Electron capture from He⁺ (n = 3) into F⁸⁺ (n = 11)

An electron in ℝ³ has H = −½Δ − 9/r_A − 2/r_B in atomic units, with A and B fixed R apart. In ξ = (r_A+r_B)/R and η = (r_B−r_A)/R, the level 13qσ of FHe¹⁰⁺ has axial angular momentum m = 0, no node in ξ and 12 nodes in η, and 14rσ has one more in η (the names are those of the united atom). How close do their energies E come for 50 ≤ R ≤ 70?

Bounds are rounded outwards (lower ones down, upper ones up). Percentages and the tables' bounds on the gap come from the printed numbers.

A's n = 11 parabolic state with n₁ = 0, n₂ = 10 has E ≈ −0.3347 − 2/R − 110/(3R²) − 717.0/R³, and B's n = 3 state with n₂ = 2 has E ≈ −2/9 − 9/R − 81/(2R²) − 162/R³. To order 1/R these uncertified curves meet at 7/(245/2178) = 62.2, and with all their terms at 61.5. Their combinations have 10 + 2 = 12 or 13 nodes in η.

With E = −2p²/R², 2r_Ar_B(H−E) is the sum of X = −∂(ξ²−1)∂ + p²(ξ²−1) − 11Rξ on ξ > 1 and Y = −∂(1−η²)∂ + p²(1−η²) − 7Rη on |η| < 1. Both levels use X's lowest eigenvalue α, with Y's 13th or 14th β. Those never coincide, so 13qσ and 14rσ can't cross. As α + β grows with p and vanishes at a level, the level is above a trial energy exactly when α + β > 0 there. On Laguerre and Legendre series, X and Y are diagonal plus a sum of squares. Dropping the squares beyond a cut gives exact floors under α and β, and zeroing the coefficients beyond it gives ceilings.
At R = 60.665 and p = 26.5409, 13qσ has α ≤ −627.398 and β ≤ 627.396, so α + β ≤ −0.002, and 14rσ has α ≥ −627.3983 and β ≥ 627.3987, so α + β ≥ 0.0004. In Y, 704.4(1−η²) − 424.7η crests at η = −0.30 with the value 768.4, 141.0 above 13qσ's β ≈ 627.4, so the electron has to tunnel from B to A.

At 60.665, cuts at N Laguerre and L Legendre terms give:
N | L | 13qσ | 14rσ | apart by at least | time
2 | 30 | [−0.551, −0.382] | [−0.458, −0.364] | overlap | 40 ms
3 | 33 | [−0.393, −0.382] | [−0.383, −0.378] | overlap | 20 ms
3 | 36 | [−0.3841, −0.3828] | [−0.3830, −0.3824] | overlap | 20 ms
3 | 39 | [−0.382911, −0.382811] | [−0.382885, −0.382802] | overlap | 40 ms
4 | 42 | [−0.38281457, −0.38281390] | [−0.38281135, −0.38281068] | 0.00000255 | 40 ms
5 | 46 | [−0.38281397, −0.38281395] | [−0.38281075, −0.38281074] | 0.0000032 | 30 ms

From 50 to 70 the two trade places. The last column has each one's probability (uncertified) of being on B's side of the crest in Y's potential.
R | 13qσ | 14rσ | gap ≤ | on B
50 | [−0.421, −0.420] | [−0.401, −0.400] | 0.021 | >0.99, <0.01
60.66 | [−0.3828270, −0.3828269] | [−0.3828181, −0.3828180] | 9.0×10⁻⁶ | 0.97, 0.03
60.663 | [−0.3828188, −0.3828187] | [−0.3828142, −0.3828141] | 4.7×10⁻⁶ | 0.86, 0.14
60.665 | [−0.382813959, −0.382813958] | [−0.382810742, −0.382810741] | 3.22×10⁻⁶ | 0.48, 0.52
60.667 | [−0.3828107, −0.3828106] | [−0.3828060, −0.3828059] | 4.8×10⁻⁶ | 0.13, 0.87
60.67 | [−0.3828068, −0.3828067] | [−0.3827976, −0.3827975] | 9.3×10⁻⁶ | 0.03, 0.97
70 | [−0.374, −0.373] | [−0.360, −0.359] | 0.015 | <0.01, >0.99

A table says nothing between its rows, but the product RE falls as R grows, by the virial theorem. So on a stretch [x, y] the gap is at least (y × 14rσ's floor at y − x × 13qσ's ceiling at x)/y. For instance,
on [67.6, 70], (67.6×0.375 − 70×0.36)/70 ≥ 0.00214;
on [65.8, 67.6], (65.8×0.377 − 67.6×0.366)/67.6 ≥ 0.000961;
on [64.5, 65.8], (64.5×0.3786 − 65.8×0.3693)/65.8 ≥ 0.00182;
on [60.66504, 60.66526], (60.66504×0.3828138 − 60.66526×0.3828102)/60.66526 ≥ 2.21×10⁻⁶;
on [60.66482, 60.66504], (60.66482×0.3828143 − 60.66504×0.3828107)/60.66504 ≥ 2.21×10⁻⁶;
on [60.66459, 60.66482], (60.66459×0.3828148 − 60.66482×0.3828112)/60.66482 ≥ 2.14×10⁻⁶;
on [52.3, 54.6], (52.3×0.411 − 54.6×0.392)/54.6 ≥ 0.00168;
on [50, 52.3], (50×0.42 − 52.3×0.396)/52.3 ≥ 0.00552.
71 stretches prove a gap of at least 2.00×10⁻⁶, 106 stretches (3.2 s) prove 3.00×10⁻⁶, and 163 stretches (5.3 s) prove 3.16×10⁻⁶. So the least gap is in [3.16×10⁻⁶, 3.22×10⁻⁶], which fixes it to 1.9%; its top end is 0.0014% of He⁺'s n = 3 binding energy.

The slopes of the two series differ by 7/R² + 7.67/R³ − 1665/R⁴ = 0.00181 at R = 60.7. With that, Landau–Zener theory (no bound) gives even odds of capture in one passage at the radial speed π(3.22×10⁻⁶)²/(2 ln 2 × 0.00181) = 1.3×10⁻⁸.